Three lower bounds compared for a quadratic-plus-quartic potential in five dimensions

(a) A particle in five dimensions has H = −∇² + V with V = r⁴/5 + r²/2 (ħ²/2m = 1). E₀ is its lowest energy with angular momentum ℓ = 3. Bound E₀ by a solvable potential, by a factorization and by Temple's inequality.
(b) As in (a), with V = r⁴ + r²/2.

Bounds are rounded outwards (lower ones down, upper ones up), and energy variances are rounded up. Gaps, percentages and ratios of misses come from the rounded numbers as printed.

(a) Writing ψ = r³Yf(r), with Y a spherical harmonic, makes f a radial function in 11 dimensions, with ∇²f = f″ + 10f′/r and weight r¹⁰.

The harmonic potential V₀ = 49r²/25 has levels eₙ = (7/5)(4n + 11). Since
  V − V₀ + 8/3 = r⁴/5 − 73r²/50 + 8/3 = (1/5)(r² − 73/20)² + 13/6000 ≥ 0
min–max gives E₀ ≥ 77/5 − 8/3 = 191/15.

For real W(r), integrating ‖f′ + Wf‖² by parts gives H = A†A + U, with A = d/dr + W and U = V + div W − W², where div W = W′ + 10W/r (it is enough to treat f that vanish near r = 0). As A†A ≥ 0, E₀ ≥ inf U, and a number lies under U if the difference can be written with no negative term. With W = br² + ar, U = (1/5 − b²)r⁴ − 2abr³ + (1/2 − a²)r² + 12br + 11a, and inf U is largest near a = 1.18 and b = 0.139. For W = r²/8 + 6r/5,
  div W = 3r/2 + 66/5 and W² = r⁴/64 + 3r³/10 + 36r²/25
  U = 59r⁴/320 − 3r³/10 − 47r²/50 + 3r/2 + 66/5
  U − 649/50 = (r − 2)²(59r²/320 + 7r/16 + 13/400) + (1/25)(r − 3/2)² ≥ 0
so E₀ ≥ 649/50 = 12.98.

Let E₁ be the next level in this sector. The harmonic potential V₀ = 9r²/4 has levels eₙ = (3/2)(4n + 11). Since
  V − V₀ + 23/6 = r⁴/5 − 7r²/4 + 23/6 = (1/5)(r² − 35/8)² + 1/192 ≥ 0
min–max gives E₁ ≥ 45/2 − 23/6 = 56/3. If E₁ ≥ ρ, then (H − E₀)(H − ρ) ≥ 0, so a state of mean energy η < ρ and variance σ² gives Temple's bounds η − σ²/(ρ − η) ≤ E₀ ≤ η.

For f = φ = e^(−3r²/4), (H − 33/2)f = (r⁴/5 − 7r²/4)φ. Averaging over the normalized φ², ⟨rⁿ⁺²⟩/⟨rⁿ⟩ = (n + 11)/3, so ⟨r²⟩ = 11/3, ⟨r⁴⟩ = 143/9, ⟨r⁶⟩ = 715/9 and ⟨r⁸⟩ = 12155/27. Then
  (f, (H − 33/2)f) = ⟨r⁴/5 − 7r²/4⟩ = 143/45 − 77/12 = −583/180
  ‖(H − 33/2)f‖² = ⟨r⁸/25 − 7r⁶/10 + 49r⁴/16⟩ = 2431/135 − 1001/18 + 7007/144 = 23881/2160
so η = 33/2 − 583/180 = 2387/180 and σ² = 23881/2160 − (583/180)² < 0.566. Thus E₀ ≥ 2387/180 − 0.566/(56/3 − 2387/180) > 13.156.

So 13.156 ≤ E₀ ≤ 13.262, a gap of 0.80% of the height above the bottom of the well. Numerically (uncertified) E₀ ≈ 13.2221. On the same scale the lower bounds 12.733, 12.980 and 13.156 miss it by 3.7%, 1.8% and 0.50%, and the upper by 0.30%. Here Temple's inequality comes 0.2421/0.0661 ≈ 3.7 times closer than the factorization.

(b) The harmonic potential V₀ = 49r²/9 has levels eₙ = (7/3)(4n + 11). Since
  V − V₀ + 49/8 = r⁴ − 89r²/18 + 49/8 = (r² − 89/36)² + 17/1296 ≥ 0
min–max gives E₀ ≥ 77/3 − 49/8 = 469/24.

With W = br² + a, U = (1 − b²)r⁴ + (1/2 − 2ab)r² + 12br − a² + 10a/r, and inf U is largest near a = 1.29 and b = 0.991. For W = 49r²/50 + 13/10,
  div W = 294r/25 + 13/r and W² = 2401r⁴/2500 + 637r²/250 + 169/100
  U = 99r⁴/2500 − 256r²/125 + 294r/25 − 169/100 + 13/r
  r(U − 121/6) = 99r⁵/2500 − 256r³/125 + 294r²/25 − 6557r/300 + 13 = (r − 3/2)²[(r − 3)²(99r/2500 + 891/2500) + 13r/10000 + 943/1000] + 2(r − 27/20)² + 41r/24000 + 323/20000 ≥ 0
so E₀ ≥ 121/6 > 20.166.

The harmonic potential V₀ = 25r²/4 has levels eₙ = (5/2)(4n + 11). Since
  V − V₀ + 529/64 = r⁴ − 23r²/4 + 529/64 = (r² − 23/8)² ≥ 0
min–max gives E₁ ≥ 75/2 − 529/64 = 1871/64 > 29.

For f = φ = e^(−5r²/4), (H − 55/2)f = (r⁴ − 23r²/4)φ. Averaging over the normalized φ², ⟨rⁿ⁺²⟩/⟨rⁿ⟩ = (n + 11)/5, so ⟨r²⟩ = 11/5, ⟨r⁴⟩ = 143/25, ⟨r⁶⟩ = 429/25 and ⟨r⁸⟩ = 7293/125. Then
  (f, (H − 55/2)f) = ⟨r⁴ − 23r²/4⟩ = 143/25 − 253/20 = −693/100
  ‖(H − 55/2)f‖² = ⟨r⁸ − 23r⁶/2 + 529r⁴/16⟩ = 7293/125 − 9867/50 + 75647/400 = 100243/2000
so η = 55/2 − 693/100 = 2057/100 and σ² = 100243/2000 − (693/100)² < 2.1. Thus E₀ ≥ 2057/100 − 2.1/(29 − 2057/100) > 20.320.

So 20.320 ≤ E₀ ≤ 20.570, a gap of 1.2% of the height above the bottom of the well. Numerically (uncertified) E₀ ≈ 20.4656. On the same scale the lower bounds 19.541, 20.166 and 20.320 miss it by 4.5%, 1.5% and 0.71%, and the upper by 0.51%. Here Temple's inequality comes 0.2996/0.1456 ≈ 2.1 times closer than the factorization.